A Landau-level droplet of five spin-polarized fermions at L = 30 with V₁ and V₃ repulsion: bounds from smaller clusters

Five spin-polarized fermions in the plane are restricted to one Landau level, with orbitals of angular momentum 0, 1, 2, … and total angular momentum L = 30, which leaves 192 states. A pair of relative angular momentum m (odd) has the energy V_m = 1 at m = 1, 0.5 at m = 3 and 0 beyond. Bound the least interaction energy E.

Bounds are rounded outwards (lower ones down, upper ones up), the certificate's constant down, and the first term of each S(x) up. Gaps come from the printed numbers.

The energy is Σ V_m n_m, where n_m ≥ 0 is the mean number of pairs with that m, so conditions on the n_m bound it from below. The m of the 10 pairs sum to 5/2 times the part of L that isn't in the centre of mass, so Σ m n_m ≤ 5·30/2 = 75, a mean m ≤ 15/2. That allows n₅ = 10, so it gives only E ≥ 0.

The guiding-centre structure factor at wave number √x is a mean square. Averaged over directions, that says S(x) = 2.5 exp(x/2) + Σ n_m L_m(x) ≥ 0, with Laguerre's L_m. With the first term rounded up, that optimum has S(0.7) ≈ 3.55 + 10·(−0.573) ≈ −2.2. Imposing it at 19 points up to x = 5 gives 0.04, at n₁ ≈ 0.0449, n₅ ≈ 7.54, n₁₅ ≈ 1.88 and n₁₇ ≈ 0.534 (rounded afterwards). The rounded certificate is V_m ≥ 0.6767 − 0.05259 m + 0.3958 L_m(0.5) + 0.4449 L_m(0.6) for m = 1, 3, …, 29, so E ≥ 10·0.6767 − 0.05259·75 − 0.3958·3.22 − 0.4449·3.38 ≥ 0.04.

Clusters give another bound. Let e_k(M) be the least energy of k particles with angular momentum M. Any k of the five have the same energy per pair as the whole, and a mean internal M ≤ 30(k − 1)/4, so the lower convex hull of e_k over all M ≤ 30 bounds that energy. Only M near the mean are listed, but the hull also takes in the others, bounded by diagonalization or by the hull for k − 1.
k = 3, mean M ≤ 15: the bound on e₃(15) is already 0, so there is no gain.
k = 4, mean M ≤ 45/2: for M = 18 to 27, e₄ ≥ 0.9021, 0.9021, 0.8592, 0.8592, 0.3893, 0.3893, 0.3893, 0.3893, 0.1125, 0.1125. The hull rests on M = 22 and 26, so E ≥ (10/6)·[(7/8)·0.3893 + (1/8)·0.1125] ≥ 0.59.

From above, the best single configuration, in the orbitals 4, 5, 6, 7, 8, has n₁, n₃, …, n₁₅ ≈ 1.36, 1.41, 1.27, 1.24, 1.60, 1.71, 1.02, 0.39 and, from all its unrounded n_m, E ≤ 2.06. Diagonalization gives 0.59, 1.50, 2.99, 1.22, 1.03, 0.95, 0.67, 0.46 and E ≤ 1.34.
bound | largest matrix | E ≥ | gap/1.34 | time
pairs | 1 | 0.00 | 100% | –
pairs and S(x) | 1 | 0.04 | 97% | 20 ms
k = 3 | 33 | 0.00 | 100% | 20 ms
k = 4 | 136 | 0.59 | 56% | 40 ms

For L = 27 to 32, the best of these methods, rerun at each L, put E in [1.02, 1.84], [0.86, 1.60], [0.70, 1.60], [0.59, 1.34], [0.50, 1.34], [0.41, 1.15].